Temple and Schur bounds for Fe₄ as a sulfide-bridged cubane

All 4 sites are Fe³⁺ (s = 5/2). H = Σ J Sᵢ·Sⱼ over 6 bonds (model values, cm⁻¹):
J = 350 on 3–4
J = 330 on 2–4
J = 300 on 1–2, 1–3, 1–4, 2–3
Bound E(S), the lowest energy of total spin S, and find the ground state's spin.

Bounds are rounded outwards (lower ones down, upper ones up), and the squared elements w and the terms of Schur's sum are rounded up. Errors and differences come from the printed numbers.

With S(…) summing spins, H is H₀ = 300 S₂·S₃ + 330 S(2,3)·S₄ + 300 S₁·S(2,3,4) plus V = 20 S₃·S₄. If S(2,3) and S(2,3,4) have spins a and b, H₀ has Kambe's levels ε = −15 a(a+1) + 15 b(b+1) + 150 S(S+1) − 5381.25. Also 20 S₃·S₄ ≥ −20×(5/2)×(5/2 + 1) = −175.

By Weyl, a sector's nth level is at least its nth ε − 175; ρ is this bound for n = 2. Its first Kambe state has ⟨H⟩ = η ≥ E, where each bond of V adds J × projection factors × the dot product of the groups it joins. V's squared elements w to other states follow from 6j symbols, and only nonzero ones are listed. Temple gives E ≥ η − Σw/(ρ − η) if η < ρ. The Schur complement gives E ≥ L if L < ρ and Σ w/(ε − 175 − L) ≤ η − L.

S = 0, 6 multiplets: (a, b) = (5, 5/2) at ε = −5700, (4, 5/2) at −5550, (3, 5/2) at −5430, (2, 5/2) at −5340, …
  η = −5700 + 20×(1/2)×(−15) = −5850, and ρ = −5725.
  To (4, 5/2) at −5550: w = 20²×275/144 < 763.9
  Temple: E ≥ −5850 − 763.9/125 ≥ −5856.12.
  Schur: L = −5855.84 works, as 763.9/130.84 ≤ 5.839 ≤ 5.84.

S = 1, 15 multiplets: (a, b) = (5, 5/2) at ε = −5400, (4, 3/2) at −5325, (5, 7/2) at −5295, (4, 5/2) at −5250, …
  η = −5400 + 20×(1/2)×(−15) = −5550, and ρ = −5500.
  To (4, 5/2) at −5250: w = 20²×275/144 < 763.9
  Temple: E ≥ −5550 − 763.9/50 ≥ −5565.28.
  Schur: L = −5555.84 works, as 763.9/130.84 ≤ 5.839 ≤ 5.84.

Diagonalization certifies −5853.8834 ≤ E(0) ≤ −5853.8833. Errors from that upper end, relative to η − E ≈ −5850 + 5853.8833 = 3.8833, with Schur and Ritz keeping the lowest Kambe states exactly:
  Weyl: ≥ −5875 (544%)
  Temple: ≥ −5856.12 (58%)
  1 state: ≥ −5855.84 (50%), ≤ −5850 (100%)
  2 states: ≥ −5853.943 (1.5%), ≤ −5853.74 (3.7%)
  3 states: ≥ −5853.8850 (0.044%), ≤ −5853.8795 (0.098%)
Second-order perturbation theory, −5850 − 763.9/150 ≈ −5855.09, is too low by 31% of η − E.

For other spins Weyl gives E(2) ≥ −4975 from (5, 5/2), E(3) ≥ −4075 from (5, 5/2), E(4) ≥ −2875 from (5, 5/2), and no less for the rest. So S = 0 is lowest, by between −5555.84 + 5853.8833 = 298.0433 and −5550 + 5853.8834 = 303.8834 cm⁻¹.